The Ising ferromagnet in a field on the kagome lattice with second neighbours, from its Lee–Yang zeros

The infinite kagome lattice with second neighbours has sites A, B and C in each cell (r₁,r₂). The bonds are A–B, A–B(−1,0), A–B(0,−1), A–B(−1,1), A–C, A–C(−1,0), A–C(0,−1), A–C(1,−1), B–C, B–C(1,0), B–C(0,−1), B–C(1,−1) and their translates, where a bare letter means cell 0. Relative to all spins up, each bond of unlike spins has weight u = e^(−2βJ) = 3/4, and each down spin z = e^(−2βh) = 1/4. Bound p = lim (ln Z)/N per site.

Bounds, including that on the zeros' angle, are rounded outwards (lower ones down, upper ones up). Gaps come from the printed numbers.

By Lee and Yang all zeros lie at z = e^(iθ), so p is the mean of g(x) = ½ ln(9/16 + (1/4)x) over x = 2 − 2cos θ in [0, 4], and g's derivatives alternate in sign. The cluster expansion p = Σ bₖzᵏ gives cₖ = ⟨cos kθ⟩ = −k bₖ, and then ⟨x⟩ = 2 − 2c₁, ⟨x²⟩ = 6 − 8c₁ + 2c₂, and so on.

A cell has three sites of coordination 8, twelve bonds, ten triangles and 30 four-rings. Expanding the density of down spins on Weitz's tree of self-avoiding walks gives:
b₁ = u⁸, so c₁ ≈ −0.1001
b₂ = 4u¹⁴ − (9/2)u¹⁶, so c₂ ≈ −0.05234
b₃ = (10/3)u¹⁸ + 18u²⁰ − 54u²² + 33u²⁴, so c₃ ≈ −0.03798
b₄ = 8u²² + 30u²⁴ + 32u²⁶ − 470u²⁸ + 696u³⁰ − (1185/4)u³², so c₄ ≈ −0.03101
b₅ = 3u²⁴ + 16u²⁶ + 89u²⁸ + 70u³⁰ − 477u³² − 2854u³⁴ + 9257u³⁶ − 9080u³⁸ + (14881/5)u⁴⁰, so c₅ ≈ −0.02717
b₆ = (1/3)u²⁴ + 18u²⁸ + (178/3)u³⁰ + 163u³² + 424u³⁴ − (4406/3)u³⁶ − 5880u³⁸ − 6615u⁴⁰ + (267680/3)u⁴² − 164176u⁴⁴ + 120374u⁴⁶ − (192755/6)u⁴⁸, so c₆ ≈ −0.02456

For k = 0, 1, …, the moments mₖ = ⟨xᵏ⟩ begin 1, 72097/32768, then about 6.69622, 22.4513, 78.8273, 284.338. The means of (4 − x)xᵏ begin 58975/32768, then about 2.10468, 4.33362, 10.9778, 30.9708. These means, and the rules and series below, use the unrounded cₖ.

A Gauss, Radau or Lobatto rule replaces the spectrum by a few weighted nodes with the same moments up to order K, fixing none, one or both ends of x's range as nodes. The others are the roots of a polynomial that is orthogonal under the weight which vanishes at those ends. The rule integrates a Hermite interpolant of g, whose remainder has one sign, so rules with a node at 0 give lower bounds and the others upper bounds.
K = 1: Lobatto gives 0.4499 g(0) + 0.55006 g(4) ≈ −0.1294 + 0.1227, so p ≥ −0.007.
   Gauss gives g(2.200), so p ≤ 0.054.
K = 2: Radau gives 0.277056 g(0) + 0.72294 g(3.0434) ≈ −0.07970 + 0.10127, so p ≥ 0.0215.
   Radau gives 0.6358309 g(1.169414) + 0.36417 g(4) ≈ −0.049857 + 0.081262, so p ≤ 0.0315.
K = 3: Lobatto gives 0.1944 g(0) + 0.526629 g(2.05904) + 0.27897 g(4) ≈ −0.05593 + 0.01960 + 0.06225, so p ≥ 0.0259.
   Gauss, from the roots of x² − 4.16017x + 2.45709, gives 0.45607 g(0.71273) + 0.54393 g(3.4474) ≈ −0.06845 + 0.09620, so p ≤ 0.0278.
K = 4: Radau, from the roots of x² − 5.0673x + 5.2179, gives 0.146592 g(0) + 0.409378 g(1.43753) + 0.44403 g(3.6298) ≈ −0.042172 − 0.016649 + 0.085526, so p ≥ 0.02670.
   Radau, from the roots of x² − 3.15640x + 1.28327, gives 0.35069 g(0.47936) + 0.42716 g(2.6770) + 0.22215 g(4) ≈ −0.06702 + 0.04452 + 0.04957, so p ≤ 0.02707.

Gaps are relative to the last row's midpoint, p ≈ 0.0269.
K | p ≥ | p ≤ | gap/p
5 | 0.026858 | 0.026934 | 0.28%
6 | 0.026889 | 0.026907 | 0.067%
These rules and 6 exact moments took 0.8 s. Up to K = 1 the lower rules don't beat the trivial p ≥ 0. The cluster expansion begins with about 0.02503 + 0.001636 + 0.0001978 + 3.028×10⁻⁵ ≈ 0.02689. Over a range of z, until the bounds grow wide, K = 6 gives:
z | p ≥ | p ≤
1/10 | 0.010286 | 0.010287
1/4 | 0.026889 | 0.026907
1/2 | 0.0578 | 0.0598

The magnetization is M = ⟨(15/16)/(9/16 + (1/4)x)⟩. That function's derivatives have the opposite signs, so the K = 6 rules swap sides and give 0.94179 ≤ M ≤ 0.94203. The lowest node of the upper rule for p, x = 0.262, proves that zeros come within 0.518 radians of z = 1.